An electron in a layer with an electric field and Neumann walls: local-energy bounds

In effective atomic units, H = −½ d²/dz² + 0.1z acts in the 1D continuum region 0 < z < 4, with ∂ψ/∂z = 0 at z = 0 and ∂ψ/∂z = 0 at z = 4. The electric force is 0.1, towards the left wall. Bound E, the second level, from both sides.

Bounds, including intermediate ones, are rounded outwards (lower ones down, upper ones up). Gaps and shortfalls come from the printed numbers.

Since 0.1z ≥ 0, and the second level without it is at least 0.3084, E ≥ 0.3084.

Put z = 4x and write ψ = f(x). On 0 < x < 1,
  Hf = [−5f″ + 64x f]/160.
The boundary conditions are f′(0) = 0 and f′(1) = 0. Any such f with one simple node and a bounded local energy e = Hf/f is the second eigenfunction of H − e, with eigenvalue 0, so E lies between the extremes of e. The node is put at x = 2/5. For e to stay finite, f needs f″(2/5) = 0.

The simplest choice is f = 592 − 6000x² + 6500x³ − 1875x⁴ = (2 − 5x)(296 + 740x − 1150x² + 375x³). Then e = (7500 − 889x + 11840x² − 18400x³ + 6000x⁴)/(11840 + 29600x − 46000x² + 15000x³), which is least near x = 0.34 and greatest at x = 0, so 0.461 ≤ E ≤ 375/592.

Degree 6 allows:
  f = (2 − 5x)(72 + 180x − 158x² − 269x³ + 352x⁴ − 114x⁵) = 144 − 1216x² + 252x³ + 2049x⁴ − 1988x⁵ + 570x⁶,
  f′ = −2432x + 756x² + 8196x³ − 9940x⁴ + 3420x⁵,
  f″ = −2432 + 1512x + 24588x² − 39760x³ + 17100x⁴,
  160·Hf = 12160 + 1656x − 122940x² + 120976x³ − 69372x⁴ + 131136x⁵ − 127232x⁶ + 36480x⁷,
  e = (1520 + 4007x − 5350x² + 1747x³ − 4304x⁴ + 5632x⁵ − 1824x⁶)/(2880 + 7200x − 6320x² − 10760x³ + 14080x⁴ − 4560x⁵).
Expand both polynomials in x^j(1 − x)^(6 − j):
j | numerator | denominator | ratio
0 | 1520 | 2880 | 0.5278
1 | 13127 | 24480 | 0.5362
2 | 37485 | 72880 | 0.5143
3 | 50817 | 93560 | 0.5431
4 | 31707 | 59080 | 0.5367
5 | 10020 | 19320 | 0.5186
6 | 1428 | 2520 | 0.5667
The denominators are positive, so f has no other zero and e is a weighted mean of the ratios. Rows 2 and 6 prove 0.5143 ≤ E ≤ 0.5667. Subdivision sharpens that to 0.5277 ≤ E ≤ 0.5667, with e least at x = 0.

The next level is Δ ≈ 0.900 higher. Polynomials that share a numerical solution's node, near x = 0.3962, are fitted to flatten e about its energy. Checked exactly, they give:
degree | lower | upper | gap/Δ | seconds
6 | 0.5355 | 0.5416 | 0.0068 | 0.01
8 | 0.53786 | 0.53849 | 7.0e-4 | 0.02
10 | 0.538171 | 0.538190 | 2.1e-5 | 0.03
12 | 0.53818034 | 0.53818052 | 2.0e-7 | 0.03

At E ≈ 0.5382 the eigenfunction's series begins 1 − 8.61x² + 2.13x³ + 12.4x⁴ − 7.35x⁵, and f/144 begins 1 − 8.44x² + 1.75x³ + 14.2x⁴ − 13.8x⁵. The printed f of degree 6 has ⟨z⟩ ≈ 2.521, against 2.529 for the eigenfunction (both uncertified). Its bounds are 0.043 Δ apart, while its mean energy is only 1.1e-5 Δ above E (from unrounded values). With the node held at 2/5, the fit of degree 12 gives only 0.526 ≤ E ≤ 0.543, a gap of 0.019 Δ. The comparison bound falls short of the best upper bound by 0.26 Δ (potential's minimum).

Local-energy bounds on the same level as the outer wall moves:
outer wall's z | lower | upper
2.8 | 0.77741 | 0.77742
3.6 | 0.58140 | 0.58141
4 | 0.53818 | 0.53819
5.2 | 0.50469 | 0.50470